Bounding an observable with 2-RDM conditions: 5 electrons in 6 orbitals of the phenoxy radical with its C5–H10 bond stretched to 1.85 Å

The phenoxy radical (C₆H₅O, SMILES [O]c1ccccc1, with its heavy atoms numbered from the left), with its C5–H10 bond stretched from 1.08 to 1.85 Å. Bond lengths in Å: C4–C5, C5–C6 1.40; C6–C7 1.37; C2–C7 1.45. We keep 5 electrons in 6 localized ROHF/6-31G orbitals of the doublet, and freeze the other 44. Filled in the mean field: 1 = σ(C4–C5), 2 = π(C5–C6–C7). Half filled: 3 = p(O). Empty: 4 = π*(C4–C5–C6), 5 = π*(C2–C7–C6), 6 = σ*(C4–C5).

H = Σ h_pq E_pq + ½ Σ (pq|rs)(E_pq E_rs − δ_qr E_ps), where E_pq = a_p†a_q + b_p†b_q, and a and b annihilate up and down electrons. Our bounds are for this finite model, defined by these rounded integrals, with h_pq = h_qp, (pq|rs) = (qp|rs) = (rs|pq) and all others zero. Repulsion integrals under 8 were replaced by their mean field. All energies are in millihartree.
h11 = −2382, h22 = −1592, h33 = −1194, h44 = −1410, h55 = −1067, h66 = −1190, h16 = 86, h23 = −65, h24 = 86, h25 = −45, h34 = 159, h35 = −64, h45 = −5
(11|11) = 737, (11|22) = 289, (11|33) = 192, (11|44) = 444, (11|55) = 228, (11|66) = 671, (22|22) = 398, (22|33) = 205, (22|44) = 335, (22|55) = 354, (22|66) = 288, (33|33) = 481, (33|44) = 207, (33|55) = 272, (33|66) = 192, (44|44) = 421, (44|55) = 270, (44|66) = 447, (55|55) = 426, (55|66) = 228, (66|66) = 663
(12|12) = 8, (14|14) = 22, (16|16) = 150, (23|23) = 22, (24|24) = 63, (25|25) = 73, (34|34) = 31, (35|35) = 40, (45|45) = 38, (46|46) = 30
(11|16) = −9, (11|23) = 46, (11|24) = −73, (11|25) = 17, (11|34) = −62, (22|16) = −38, (22|24) = 42, (22|25) = 30, (22|34) = −25, (22|35) = 44, (22|45) = 58, (33|23) = −27, (33|25) = −20, (33|34) = 58, (33|35) = −62, (33|45) = −30, (44|16) = −45, (44|23) = 35, (44|24) = −33, (44|25) = 40, (44|34) = −52, (44|35) = 10, (44|45) = 25, (55|23) = −35, (55|24) = 43, (55|25) = −36, (55|34) = 12, (55|35) = 44, (55|45) = 21, (66|23) = 46, (66|24) = −71, (66|25) = 20, (66|34) = −61
(12|14) = −10, (12|46) = 13, (13|46) = 11, (14|26) = 9, (14|46) = −14, (16|23) = −12, (16|24) = 24, (16|25) = −8, (16|34) = 27, (16|45) = −24, (23|24) = −15, (23|25) = 25, (23|34) = −17, (24|25) = 22, (24|34) = 20, (24|35) = 11, (24|45) = 26, (25|34) = −9, (25|35) = −16, (25|45) = 27, (26|46) = −10, (34|35) = −16, (34|45) = −12, (35|45) = 19

We want two-sided bounds on A = E54, the one-electron density matrix element between π*(C4–C5–C6) and π*(C2–C7–C6), in the lowest doublet. Which conditions matter for it? The variational 2-RDM (two-electron reduced density matrix) lower bound, or bootstrap, is a semidefinite program. Its unknowns are the one- and two-body moments (expectation values), and it minimizes ⟨H⟩ under conditions that the true state meets. The moments that it finds, the minimizer, need not be those of any state. They can be taken real, and averaged over spin rotations and the changes of orbitals' signs that leave H unchanged. For an open shell, averaging over rotations makes the program smaller but the bound weaker. We start with the sum rules ⟨N⟩ = 5, ⟨E_pq N⟩ = 5⟨E_pq⟩ and ⟨S²⟩ = ¾, and with ⟨O†O⟩ ≥ 0 for every O that removes two electrons (the P condition), adds two (Q) or moves one (G). To bound A, we minimize ⟨A⟩ or ⟨−A⟩ instead, with the ceiling ⟨H⟩ ≤ −6120.92, which is just above the energy of CISD (up to two electrons moved from 221000). We build several such CI states with the help of the exact eigenvector, and pick one with a small error. At each step we try further conditions, going on to larger ones, up to a limit, if none gains much. We shortlist them by their results, and from that list keep the cheapest that narrows the range at least three quarters as much as the best. Tables also give the gain in the energy bound.

For orbital 1, say, α1 = a1†a1, β1 = b1†b1, α1′ = 1 − α1, n1 = E11, m1 = 2 − n1, S1 is its spin, and z1 and s1 project on zero and single occupation. A configuration lists the number of electrons in each orbital. We compare with a trial state, here the lowest doublet eigenvector, at −6121.286. Its main configurations, with their weights rounded down, are 221000 97.6%, 201020 0.58%, 201200 0.39%, 021002 0.39%, 211100 0.29%, 202010 0.11%. Numbers are computed in floating point unless they are called proved. Proved bounds are rounded outwards. Unproved energies and gains can be off by 1 in their last digit, as we round them so that they add up. Working uses the printed numbers, an expectation value given without working uses the unrounded moments, and a 0 may be a small number rounded.

The trial state has ⟨A⟩ = 0.0051. Adding λA to H, made Hermitian, would change its energy by λ⟨A⟩ − ½χλ² to second order, with χ = 0.0323 per hartree. So actual states with a small extra energy g can shift ⟨A⟩ by about √(2χg). P, Q and G bound the energy by −6124.993, which is g = 4.073 below the ceiling, and that suggests a range of ±0.0162. Diagonalizing H + λA for all λ shows that actual doublet states within that g shift it by −0.0176 and +0.0189 at most.

Step 1. The range is −0.0129 to 0.0244, a width of 0.0373. We always look at the end that is further from the trial state's value. Here that is the upper end, the minimizer of ⟨−A⟩. We show a few of the moments, rounded, in units of 10⁻⁴. We mostly pick ones that differ a lot from the trial state's, or that A or a test below depends on.
moment | meaning | trial state | minimizer
m2 | holes in π(C5–C6–C7) | 312 | 687
n4 | electrons in π*(C4–C5–C6) | 157 | 344
z2 | π(C5–C6–C7) empty | 125 | 289
m1n4 | holes in σ(C4–C5) times electrons in π*(C4–C5–C6) | 17 | 124
E54 | an electron from π*(C4–C5–C6) to π*(C2–C7–C6) | 51 | 244
E42² | a pair from π(C5–C6–C7) to π*(C4–C5–C6) | −1255 | −1847
E53m2 | an electron from p(O) to π*(C2–C7–C6), times holes in π(C5–C6–C7) | 60 | 154
Against the trial state, the minimizer changes the terms of H that move no electrons by +18.12. Among the others, it saves most on moving a pair from π(C5–C6–C7) to π*(C4–C5–C6) (−3.73), then a pair from π(C5–C6–C7) to π*(C2–C7–C6) (−3.55), then two electrons from π(C5–C6–C7) to π*(C4–C5–C6) and π*(C2–C7–C6) (−3.30).

In the first two steps we search separately for broken equations ⟨[H, E_pq]⟩ = 0, and may reserve a numbered test for one of them, even if other kinds of test promise more. To find the other numbered tests, we scan thousands of simple inequalities at the minimizer, and pick a few that it breaks, favouring short ones with a large estimated gain.

(1) An eigenstate's energy doesn't change to first order when p(O) is rotated into π*(C2–C7–C6), so ⟨[H, E53]⟩ = 0. We write out the commutator's largest terms, with the moments as plain numbers, and add the others last.
⟨[H, E53]⟩ = ⟨−63 + 62 s3 − 25 E52² + 51 E32E52 + 43 E42E53 − 149 E53m2 − 31.5 m2 + …⟩ = −63 + 62(0.9968) − 25(−0.2002) + 51(−0.0469) + 43(−0.055) − 149(0.0154) − 31.5(0.0687) + 0.42 ≈ −4.99, which is impossible.

(2) The spin of p(O) can couple to π(C5–C6–C7) only while that holds one electron, and S2·S3 is −¾ in a singlet and ¼ in a triplet. So S2·S3 ≤ ¼ s2.
⟨¼ s2 − S2·S3⟩ = ¼(108) − 55 = −28, which is impossible. The trial state gives 34.

(3) X = α4 + α6 − α1′ takes integer values, so X(X − 1) ≥ 0.
⟨½X(X − 1)⟩ = ⟨α1′ − α1′α4 − α1′α6 + α4α6⟩ = 58 − 30 − 51 + 9 = −14, which is impossible. The trial state gives 0.

Erdahl's T1 condition is ⟨O†O + OO†⟩ ≥ 0 for any sum O of products of three annihilators. The three-body terms cancel. Braces limit O to some orbitals. Three sets in braces give the orbitals for each of O's three factors. We can ask that a few orbitals have a positive reduced density matrix, with only the electron numbers and spins that the other orbitals can complete. Its higher moments are new unknowns, shared with any other condition on those orbitals. A triangle inequality says that the probabilities of an occupation pattern on three spin orbitals and of its opposite have a nonnegative sum. The Brillouin conditions are ⟨[H, E_pq]⟩ = 0, which holds in any eigenstate.
A condition's cost is its number of Lagrange multipliers: one for an equation or inequality, and r(r + 1)/2 for each spin block with r rows, which makes 2034 for P, Q and G.
To search for good orbitals for a type of condition, we estimate the gains of many choices for the end that we look at, solve with up to three of the most promising, and list the best for that end. Other candidates may just take the orbitals of a numbered test. In all we solve with 19 conditions, and list 10. From a long list like this one we also drop some at random, but never the best of all for that end.
condition | cost | energy gain | least ⟨A⟩ | greatest ⟨A⟩ | width
(3) alone | 1 | 0.232 | −0.0125 | 0.0236 | 0.0361
(2) alone | 1 | 0.000 | −0.0129 | 0.0243 | 0.0372
(1) alone | 1 | 0.000 | −0.0125 | 0.0242 | 0.0367
Brillouin conditions | 15 | 0.000 | −0.0124 | 0.0242 | 0.0366
(3) for every choice of orbitals | 20 | 0.232 | −0.0125 | 0.0236 | 0.0361
(2) for every choice of orbitals | 30 | 0.103 | −0.0123 | 0.0242 | 0.0365
density matrix of {2,3,5} | 104 | 0.874 | −0.0104 | 0.0216 | 0.0320
T1 on {2,5}{2,3,5}{3,4,5} | 146 | 1.156 | −0.0100 | 0.0204 | 0.0304
T1 on {2,3,4,5} | 220 | 1.289 | −0.0094 | 0.0199 | 0.0293
all triangle inequalities | 440 | 0.500 | −0.0114 | 0.0234 | 0.0348
The Brillouin conditions close 0% of the energy gap, and 2% of the range. We keep T1 on {2,5}{2,3,5}{3,4,5}.

Step 2. We look at the upper end, the minimizer of ⟨−A⟩. The unit is now 10⁻⁵.
moment | meaning | trial state | minimizer
m2 | holes in π(C5–C6–C7) | 3122 | 5529
z1 | σ(C4–C5) empty | 417 | 510
m1n4 | holes in σ(C4–C5) times electrons in π*(C4–C5–C6) | 168 | 876
E54 | an electron from π*(C4–C5–C6) to π*(C2–C7–C6) | 512 | 2037
E52² | a pair from π(C5–C6–C7) to π*(C2–C7–C6) | −15153 | −19181

T2 is like T1, but for products of a creator followed by two annihilators.
(4) This tests the amplitude for moving two electrons from σ(C4–C5) and π*(C4–C5–C6) to π(C5–C6–C7) and σ*(C4–C5) with the T2 operators u = b1†a1a6 and v = b2†a1a4, writing (u,v) for ⟨u†v + vu†⟩.
(u,u) = ⟨α1β1′α6 + α1′β1α6′⟩ = ⟨α1′ − α1′β1′ − α1′α6 + β1′α6⟩ = 546 − 510 − 512 + 471 = −5, which is already impossible
(v,v) = ⟨α1β2′α4 + α1′β2α4′⟩ = ⟨α1′ − α1′β2′ − α1′α4 + β2′α4⟩ = 546 − 192 − 199 + 1294 = 1449
(u,v) = ⟨−a6†b2†b1a4⟩ = 327
For O = 6u − v, (O,O) = 36(−5) + 1449 − 12(327) = −2655, which is impossible. The trial state gives 231.

(5) X = β4 + α6 + β6 − α1′ − β1′ takes integer values, so X(X − 1) ≥ 0.
⟨½X(X − 1)⟩ = ⟨α1′ + β1′ + α1′β1′ − α1′β4 − β1′β4 − α1′α6 − β1′α6 − α1′β6 − β1′β6 + β4α6 + β4β6 + α6β6⟩ = 546 + 546 + 510 − 239 − 199 − 512 − 471 − 471 − 512 + 151 + 95 + 457 = −99, which is impossible. The trial state gives 14.8.

T2′ extends T2 by letting each of its two squares add its own single annihilators, on any of the same orbitals, to O. The stability condition is ⟨[O†, [H, O]]⟩ ≥ 0 for every combination O of the E_pq, which keeps N and S and so can't lower the energy.
We solve with 16 conditions, and list 10.
condition | cost | energy gain | least ⟨A⟩ | greatest ⟨A⟩ | width
Brillouin conditions | 15 | 0.002 | −0.0098 | 0.0202 | 0.0300
T1 on {1,4,6} | 37 | 0.435 | −0.0087 | 0.0194 | 0.0281
T2 on {1,2}†{1}{4,6} | 46 | 0.281 | −0.0091 | 0.0195 | 0.0286
(5) for every choice of orbitals | 60 | 0.202 | −0.0095 | 0.0201 | 0.0296
density matrix of {1,4,6} | 104 | 0.676 | −0.0079 | 0.0186 | 0.0265
T2 on {2,3,4,5}†{1,6}{1,6} | 146 | 0.538 | −0.0086 | 0.0190 | 0.0276
density matrices of {1,3,6}, {1,4,6} and {2,3,4} | 312 | 1.055 | −0.0067 | 0.0175 | 0.0242
all triangle inequalities | 440 | 0.431 | −0.0087 | 0.0197 | 0.0284
T2′ on {1,2,5}†{1}{2,4,6} | 451 | 0.364 | −0.0089 | 0.0192 | 0.0281
stability condition | 666 | 0.000 | −0.0100 | 0.0204 | 0.0304
We keep the density matrices of {1,3,6}, {1,4,6} and {2,3,4}.

Step 3. We look at the upper end, the minimizer of ⟨−A⟩.
moment | meaning | trial state | minimizer
m2 | holes in π(C5–C6–C7) | 3122 | 4902
m1n4 | holes in σ(C4–C5) times electrons in π*(C4–C5–C6) | 168 | 589
E54 | an electron from π*(C4–C5–C6) to π*(C2–C7–C6) | 512 | 1749
E21E64 | electrons from σ(C4–C5) to π(C5–C6–C7) and from π*(C4–C5–C6) to σ*(C4–C5) | −572 | −1008
E42E52 | electrons from π(C5–C6–C7) to π*(C4–C5–C6) and from π(C5–C6–C7) to π*(C2–C7–C6) | −4490 | −9837

(6) This tests the amplitude for moving two electrons from σ(C4–C5) and π*(C4–C5–C6) to π(C5–C6–C7) and σ*(C4–C5) with the T2 operators u = b6†a1a6 and v = b4†a2a6.
(u,u) = ⟨α1α6β6′ + α1′α6′β6⟩ = ⟨α6 − α1′α6 + α1′β6 − α6β6⟩ = 499 − 496 + 437 − 435 = 5
(v,v) = ⟨α2β4′α6 + α2′β4α6′⟩ = ⟨α6 + α2′β4 − α2′α6 − β4α6⟩ = 499 + 1085 − 133 − 106 = 1345
(u,v) = ⟨−a2†b6†b4a1⟩ = 240
For O = 8u − v, (O,O) = 64(5) + 1345 − 16(240) = −2175, which is impossible. The trial state gives 161.

(7) This tests the amplitude for moving two electrons from σ(C4–C5) and π*(C4–C5–C6) to π(C5–C6–C7) and σ*(C4–C5) with the T1 operators u = a1b4a6 and v = a2a6b6.
(u,u) = ⟨α1β4α6 + α1′β4′α6′⟩ = ⟨α1′ − α1′β4 − α1′α6 + β4α6⟩ = 545 − 150 − 496 + 106 = 5
(v,v) = ⟨α2α6β6 + α2′α6′β6′⟩ = ⟨α2′ − α2′α6 − α2′β6 + α6β6⟩ = 2451 − 133 − 153 + 435 = 2600
(u,v) = ⟨−a2†b6†b4a1⟩ = 240
For O = 12u − v, (O,O) = 144(5) + 2600 − 24(240) = −2440, which is impossible. The trial state gives 1218.

Doublet or quartet limits O to that spin.
We solve with 28 conditions, and list 10.
condition | cost | energy gain | least ⟨A⟩ | greatest ⟨A⟩ | width
(7) alone | 1 | 0.049 | −0.0065 | 0.0172 | 0.0237
Brillouin conditions | 15 | 0.011 | −0.0064 | 0.0173 | 0.0237
T2 on {4,6}†{6}{1,2} | 46 | 0.111 | −0.0063 | 0.0170 | 0.0233
T1 on {1,6}{2,4,6}{1,2,3,4} | 480 | 0.335 | −0.0053 | 0.0157 | 0.0210
stability condition | 666 | 0.000 | −0.0067 | 0.0175 | 0.0242
doublet T1 on {1,2,5}{1,2,4,6}{1,4,5,6} | 741 | 0.207 | −0.0056 | 0.0166 | 0.0222
T1 on {1,2,3,4,6} | 875 | 0.342 | −0.0053 | 0.0157 | 0.0210
density matrices of {1,2,4,6} and {2,3,4,5} | 1692 | 1.066 | −0.0021 | 0.0127 | 0.0148
T2′ on {1,2,4,6}†{1,6}{1,2,4,6} | 1806 | 0.302 | −0.0056 | 0.0163 | 0.0219
all of T1 | 2695 | 0.657 | −0.0041 | 0.0143 | 0.0184
We keep the density matrices of {1,2,4,6} and {2,3,4,5}.

For comparison, we add whole conditions to P, Q and G in place of ours.
condition | cost | energy gap | width | width with the Brillouin conditions too
all of T1 | 2695 | 1.006 | 0.0197 | 0.0195
all of T2′ | 30201 | 0.083 | 0.0109 | 0.0108

For the member of the multiplet with Sz = S, which S₊ annihilates, instead of the average over rotations, P, Q and G alone would cost 5772 and leave an energy gap of 1.571.

For the conditions that we kept, the Lagrange multipliers write A and −A as constants plus terms with nonnegative expectation values (sum-of-squares certificates, too long to print). Rounding them and the trial state, checking in exact arithmetic and rounding the result outwards proves −0.0021 ≤ ⟨A⟩ ≤ 0.0128.